The one-dimensional exponential model of H₃⁺

Two electrons on a continuous line repel by w(r) = exp(−r/2), in atomic units. Fixed nuclei of charges 1, 1 and 1 at x = −3.5, −0.5 and 3.5 attract each with v(x) = −exp(−|x + 3.5|/2) − exp(−|x + 0.5|/2) − exp(−|x − 3.5|/2). E is the lowest triplet, and E′ the second triplet. Nuclear repulsion is not included.

Bounds, including those on v, orbital energies and Onsager's cost, are rounded outwards (lower ones down, upper ones up). Gaps come from the printed numbers.

Cutting the line at ±12 with Neumann conditions can only lower E, and v ≥ −0.018 outside. With one or two electrons out there, their repulsion dropped and the rest bounded as below, the energy is at least −1.026 − 0.018 = −1.044 or −2 × 0.018 = −0.036. So a lower bound for |x| < 12 holds on the whole line, up to −1.044.

At the nuclei, v(−3.5) = −1 − exp(−1.5) − exp(−3.5) = −1.253, v(−0.5) = −exp(−1.5) − 1 − exp(−2) = −1.358 and v(3.5) = −exp(−3.5) − exp(−2) − 1 = −1.166. Inside the cuts, orbitals 1 to 4 have energies of at least −1.026, −0.824, −0.705, −0.398. Dropping w gives E ≥ −1.026 − 0.824 = −1.850.

Onsager: w is positive definite, so the two electrons with countercharges 0.5, 0.6 and 0.5 at −3.5, −0.5 and 3.5 have energy ≥ 0, self-terms included. In place of their repulsion, v becomes −0.5 exp(−|x + 3.5|/2) − 0.4 exp(−|x + 0.5|/2) − 0.5 exp(−|x − 3.5|/2), at a cost of ½(2 + 0.5² + 0.6² + 0.5²)w(0) + 0.3w(3) + 0.3w(4) + 0.25w(7) ≤ 1.546. The new levels inside the cuts give E ≥ −0.439 − 0.336 − 1.546 = −2.321, worse than dropping w.

A preliminary trial state gives E ≤ −1.7. Bazley's inequality w ≥ P[P(w + c)⁻¹P]⁻¹P − c holds for any projection P and shift c > 0. If P keeps the orbital products with energy under the cutoff −1.7 + c, all others stay at or above −1.7, and a finite matrix gives the bound. For the orbitals (1,2) alone, ⟨w⟩ ≈ 0.294 − 0.102 ≈ 0.192 would become 1/2.184 − 0.3 ≈ 0.158 at c = 0.3. The cutoff −1.4 keeps (1,2), (1,3), (1,4) and (2,3), where 1/(w + 0.3) ≈ [[2.184, −0.220, −0.194, −0.382], [−0.220, 2.122, 0.159, 0.106], [−0.194, 0.159, 2.085, 0.074], [−0.382, 0.106, 0.074, 2.535]]. From unrounded entries and orbital energies, H becomes [[−1.672, 0.043, 0.039, 0.069], [0.043, −1.552, −0.032, −0.013], [0.039, −0.032, −1.237, −0.007], [0.069, −0.013, −0.007, −1.423]], which gives −1.708. The final trial state's main configurations in the first eight orbitals have these uncertified weights.
orbitals | energy | in that matrix's lowest state | in the final trial state
(1,2) | −1.026 − 0.824 = −1.850 | 0.8471 | 0.8364
(1,3) | −1.026 − 0.705 = −1.731 | 0.0863 | 0.0896
(2,3) | −0.824 − 0.705 = −1.529 | 0.0567 | 0.0619
(1,4) | −1.026 − 0.398 = −1.424 | 0.0099 | 0.0103
(3,4) | −0.705 − 0.398 = −1.103 | left out | 0.0014
all others | – | under 0.0005 | 0.0004

Rayleigh–Ritz with walls at ±12 gives upper bounds, and gaps are relative to w's effect, 0.143.
c | cutoff | Neumann states | lower | upper | gap | time
0.3 | −1.4 | 4 | −1.7080 | −1.7052 | 2.0% | 40 ms
0.7 | −1 | 10 | −1.70692 | −1.70655 | 0.26% | 40 ms
1.5 | −0.2 | 37 | −1.706799 | −1.706738 | 0.043% | 50 ms
3 | 1.3 | 107 | −1.7067842 | −1.7067750 | 0.0064% | 60 ms
At the fixed cutoff −0.2, c = 0.075 gives −1.707046, c = 0.75 gives −1.706839, c = 1.5 gives −1.706799 and c = 1.65 gives only the omitted states' −0.2 − 1.65 = −1.85. Altogether −1.7067842 ≤ E ≤ −1.7067750.

The same method encloses the other state.
state | bound without w (inside the cuts) | main orbitals and weight | lower | upper | minus E
second triplet | −1.731 | (1,3), 86% | −1.5357550 | −1.5357523 | [0.1710200, 0.1710319]

Moving the three nuclei gives:
spacings | nuclear repulsion | that plus E | E′ − E
2, 3 | w(2) + w(3) + w(5) = 0.6731 | [−1.32962, −1.32961] | [0.28843, 0.28846]
2.5, 3.5 | w(2.5) + w(3.5) + w(6) = 0.5101 | [−1.33384, −1.33383] | [0.22396, 0.22399]
3, 4 | w(3) + w(4) + w(7) = 0.38866283 | [−1.3181214, −1.3181121] | [0.1710200, 0.1710319]
3.5, 4.5 | w(3.5) + w(4.5) + w(8) = 0.2975 | [−1.29380, −1.29378] | [0.12905, 0.12907]
4.5, 5.5 | w(4.5) + w(5.5) + w(10) = 0.1761 | [−1.24247, −1.24246] | [0.07044, 0.07047]
So along this path the total has a local minimum between (2, 3) and (3, 4).